Bose–Hubbard model on the breathing pyrochlore lattice at fixed chemical potential: moment bootstrap

Each site of the infinite breathing pyrochlore lattice (up and down tetrahedra share corners) holds any number of bosons, n = b†b. A site has 3 up bonds and 3 down bonds.
H = −Σ_up (b_i†b_j + h.c.) − 3 Σ_down (b_i†b_j + h.c.) + 50 Σ n_i(n_i − 1) − 70 Σ n_i.
Bound e, the lowest energy per site over all particle numbers.

Bounds and proved ranges are rounded outwards (lower ends down, upper ends up). Gaps come from the rounded bounds.

For a first lower bound, dropping (b_i − b_j)†(b_i − b_j) ≥ 0 from every bond leaves 50n(n − 1) − 82n on each site. For n = 0, 1, 2, … this convex function starts 0, −82, −64, 54, so e ≥ −82.

Trial states give the upper bounds −70 from mean-field theory, which has n = 1; −70.646 from a product of clusters of 4 sites.

The bootstrap works with the moments of a large periodic lattice's ground state, which stays a ground state when averaged over the space group, complex conjugation and the global phase. Let 1 be a neighbour of site 0 across an up bond and 2 be a neighbour across a down bond, and average over the choices. Then
e = −70⟨n⟩ + 50⟨b†²b²⟩ − 3⟨b₀†b₁⟩ − 9⟨b₀†b₂⟩.
Minimizing this under constraints that the ground state obeys gives a lower bound. For any operators O, the matrix ⟨O†O′⟩ is positive (positivity), and ⟨[H, O]⟩ = 0 (stationarity). As no O can lower the energy, the matrix G(O, O′) = ½⟨O†[H, O′] + O′†[H, O]⟩ is positive too (stability). For example,
G(b, b) = 70⟨n⟩ − 100⟨b†²b²⟩ + 3⟨b₀†b₁⟩ + 9⟨b₀†b₂⟩
G(b†, b†) = −70 + 130⟨n⟩ + 100⟨b†²b²⟩ − 3⟨b₀†b₁⟩ − 9⟨b₀†b₂⟩
G(n, n) = 3⟨b₀†b₁⟩ + 9⟨b₀†b₂⟩
G(b², b²) = 40⟨b†²b²⟩ − 200⟨b†³b³⟩ + 6⟨b₀†²b₀b₁⟩ + 18⟨b₀†²b₀b₂⟩
G(b†b², b†b²) = −30⟨b†²b²⟩ − 230⟨b†³b³⟩ − 100⟨b†⁴b⁴⟩ + 6⟨b₀†²b₀b₁⟩ + 18⟨b₀†²b₀b₂⟩ + 3⟨b₀†³b₀²b₁⟩ + 9⟨b₀†³b₀²b₂⟩
G(b†², b†²) = −80 + 1040⟨n⟩ + 1160⟨b†²b²⟩ + 200⟨b†³b³⟩ − 12⟨b₀†b₁⟩ − 36⟨b₀†b₂⟩ − 6⟨b₀†²b₀b₁⟩ − 18⟨b₀†²b₀b₂⟩
G(b, b†b²) = −30⟨b†²b²⟩ − 100⟨b†³b³⟩ + 3⟨b₀†²b₀b₁⟩ + 9⟨b₀†²b₀b₂⟩

The first rung is positivity for the operators 1, b₀², b₀³, and b, b† and n on site 0 and its 6 neighbours. Later rungs add stationarity and stability, which grow with the moments in use, and these groups of operators with their adjoints (not counting any that the first rung has):
hops (12 operators): b_i†b_j, n_j on bonds at site 0
far (36 operators): b within two steps
cubics (62 operators): b_i, n_i b_i, n_i b_j, b_i†b_j² on the hops' bonds
pairs (25 operators): b_i², b_i b_j there
quartics (37 operators): b_i†²b_i², b_i†²b_i b_j, n_i n_j there
integers: ⟨O†(n₀ − m)(n₀ − m − 1)O′⟩ is positive, for m = 0…3 and O of degree 2 or less
Each dual certificate is checked in interval arithmetic. Its residual is controlled by a priori bounds ⟨b†ᵏbᵏ⟩ ≤ 1.9, 1.5, 0.57, 0.17, … for k = 1, 2, …, which follow from G(bᵏ, bᵏ) ≥ 0.

Each row keeps the earlier constraints. Where there was a choice, the first column shows the gap that each candidate would leave, and the best was taken. Gaps to −70.646 are relative to the size of the best trial state's hopping energy, which is 1.41.
gap if added | added | moments | largest matrix | e ≥ | gap | seconds (other candidates excluded)
– | first rung | 11 | 8 | −87.121 | 1168% | 0.02
– | stationarity and stability | 24 | 8 | −87.121 | 1168% | 0.03
hops 218%, far 1168%, cubics 334%, pairs 1168%, quartics 375%, integers 805% | hops | 136 | 20 | −73.724 | 218% | 0.09
far 218%, cubics 207%, pairs 213%, quartics 16%, integers 218%* | quartics | 335 | 57 | −70.876 | 16% | 0.4
far 16%, cubics 14%, pairs 16%, integers 14% | cubics | 874 | 57 | −70.837 | 14% | 3
far 7.9%, pairs 14%, integers 13% | far | 1350 | 57 | −70.757 | 7.9% | 9
pairs 7.9%, integers 7.2% | integers | 1350 | 57 | −70.747 | 7.2% | 11
– | pairs | 1350 | 57 | −70.747 | 7.2% | 11
The last rung has 148 stationarity equations. Its gap is 207%* without quartics, 136% without stability, 14% without cubics, 13% without far, 8.7% without hops, 8.4% without stationarity, 7.9% without integers and still 7.2% without pairs. An asterisk means that the solver stalled short of the optimum, and the entry is the best that was certified with those constraints or some of them.

Some optimal moments of the first and last rungs follow. They are uncertified, and quantities at an optimum use their unrounded values. Extremizing a moment on the last rung, with the energy held below the best trial state's, proves a range for it. A dash marks a first-rung moment that isn't in e, or a range that wasn't calculated.
moment | first rung | last rung | proved range
⟨n⟩ | 1.320 | 1.001 | 0.998 to 1.016
⟨b†²b²⟩ | 0.422 | 0.019 | 0.014 to 0.050
⟨b₀†b₁⟩ | 1.320 | 0.057 | 0.024 to 0.102
⟨b₀†b₂⟩ | 1.320 | 0.162 | –
⟨n₀n₁⟩ | – | 1.002 | –
⟨b†³b³⟩ | – | 0.00005 | –
At the last optimum, G(b, b†b²)² ≤ G(b, b) G(b†b², b†b²) reads 0.282² ≤ 69.8 × 1.15. The bounds leave open whether the density is exactly 1. In all, −70.747 ≤ e ≤ −70.646. Fitted to the last rung's moments, the operator A ≈ b₀ + 12.4n₀b₀ − 0.31 Σ_up b_j − 0.039 Σ_down b_j + 0.096n₀ Σ_up b_j − 0.23n₀ Σ_down b_j + 1.01 Σ_up n_j b_j − 4.71 Σ_down n_j b_j has ⟨A†A⟩ = 0.0024 before rounding, against 1.0 for its first term alone, so its square is a nearly tight constraint.

With stationarity, stability, hops, quartics and cubics added, at other chemical potentials:
coefficient of Σ n | e ≥ | trial state's e | ⟨n⟩
−20 | −20.96 | −20.64 | 0.939 to 1.003
−45 | −45.84 | −45.64 | 0.986 to 1.007
−95 | −102.10 | −100.74 | 1.27 to 1.70
−120 | −145.31 | −142.80 | 1.63 to 2.02